Testing the harmonic approximation for a well between two plateaus

(a) A particle on the line has H = −d²/dx² + V with V = 9 tanh⁴x + (1/4) tanh³x + 36 tanh²x (ħ²/2m = 1). E₀ is its lowest energy. Let C be the estimate of E₀ from the harmonic approximation at the minimum of V. Prove or refute the claim E₀ ≥ C.
(b) As in (a), with V = 9 tanh⁴x + (1/4) tanh³x + 60 tanh²x.

Bounds are rounded outwards (lower ones down, upper ones up), and in the proof C is rounded towards E₀. Gaps and percentages come from the rounded numbers as printed.

(a) Put t = tanh x ∈ (−1, 1), so that t′ = 1 − t² and V = 9t⁴ + t³/4 + 36t², which tends to 179/4 on the left and 181/4 on the right.

V has its least value 0 at t = 0, where its second derivative in x is 72. So C = 6.

Take ψ = φ = sech⁶x, so that ψ′/φ = −6t. Averaging over the normalized φ², (n + 12)⟨tⁿ⁺¹⟩ = n⟨tⁿ⁻¹⟩, so ⟨t²⟩ = 1/13, ⟨t³⟩ = 0 and ⟨t⁴⟩ = 1/65. Then
  kinetic = ⟨36t²⟩ = 36/13
  potential = ⟨9t⁴ + t³/4 + 36t²⟩ = 9/65 + 36/13 = 189/65
and E₀ ≤ 36/13 + 189/65 = 369/65 < 5.677. That is less than C, so the claim is false.

A valid lower bound. For real W(x), integrating ‖ψ′ + Wψ‖² by parts gives H = A†A + U, with A = d/dx + W and U = V + W′ − W². As A†A ≥ 0, E₀ ≥ inf U, and a number lies under U if the difference can be written with no negative term. With W = at, U = 9t⁴ + t³/4 + (−a² − a + 36)t² + a, and inf U is largest near a = 5.63. For W = 17t/3,
  W′ = 17/3 − 17t²/3 and W² = 289t²/9
  U = 9t⁴ + t³/4 − 16t²/9 + 17/3
  U − 167/30 = 9t⁴ + t³/4 − 16t²/9 + 1/10 = 9(t² + t/72 − 1/10)² + (59/2880)(t + 36/59)² + 7/2950 ≥ 0
so E₀ ≥ 167/30 > 5.566.

So 5.566 ≤ E₀ ≤ 5.677, a gap of 2.0% of the zero-point energy. Numerically (uncertified) E₀ ≈ 5.6732. On the same scale the lower bound misses it by 1.9%, and the upper by 0.067%. C = 6 lies above the numerical E₀ by 5.8% of that scale.

(b) Put t = tanh x ∈ (−1, 1), so that t′ = 1 − t² and V = 9t⁴ + t³/4 + 60t², which tends to 275/4 on the left and 277/4 on the right.

V has its least value 0 at t = 0, where its second derivative in x is 120. So C = √60 = 2√15 > 7.745.

Take ψ = φ = sech⁷x, so that ψ′/φ = −7t. Averaging over the normalized φ², (n + 14)⟨tⁿ⁺¹⟩ = n⟨tⁿ⁻¹⟩, so ⟨t²⟩ = 1/15, ⟨t³⟩ = 0 and ⟨t⁴⟩ = 1/85. Then
  kinetic = ⟨49t²⟩ = 49/15
  potential = ⟨9t⁴ + t³/4 + 60t²⟩ = 9/85 + 4 = 349/85
and E₀ ≤ 49/15 + 349/85 = 376/51 < 7.373. That is less than C, so the claim is false.

A valid lower bound. With W = at, U = 9t⁴ + t³/4 + (−a² − a + 60)t² + a, and inf U is largest near a = 7.33. For W = 22t/3,
  W′ = 22/3 − 22t²/3 and W² = 484t²/9
  U = 9t⁴ + t³/4 − 10t²/9 + 22/3
  U − 729/100 = 9t⁴ + t³/4 − 10t²/9 + 13/300 = 9(t² + t/72 − 1/16)² + (7/576)(t + 9/14)² + 53/16800 ≥ 0
so E₀ ≥ 729/100 = 7.29.

So 7.290 ≤ E₀ ≤ 7.373, a gap of 1.1% of the zero-point energy. Numerically (uncertified) E₀ ≈ 7.3589. On the same scale the lower bound misses it by 0.94%, and the upper by 0.19%. C ≈ 7.7460 lies above the numerical E₀ by 5.3% of that scale.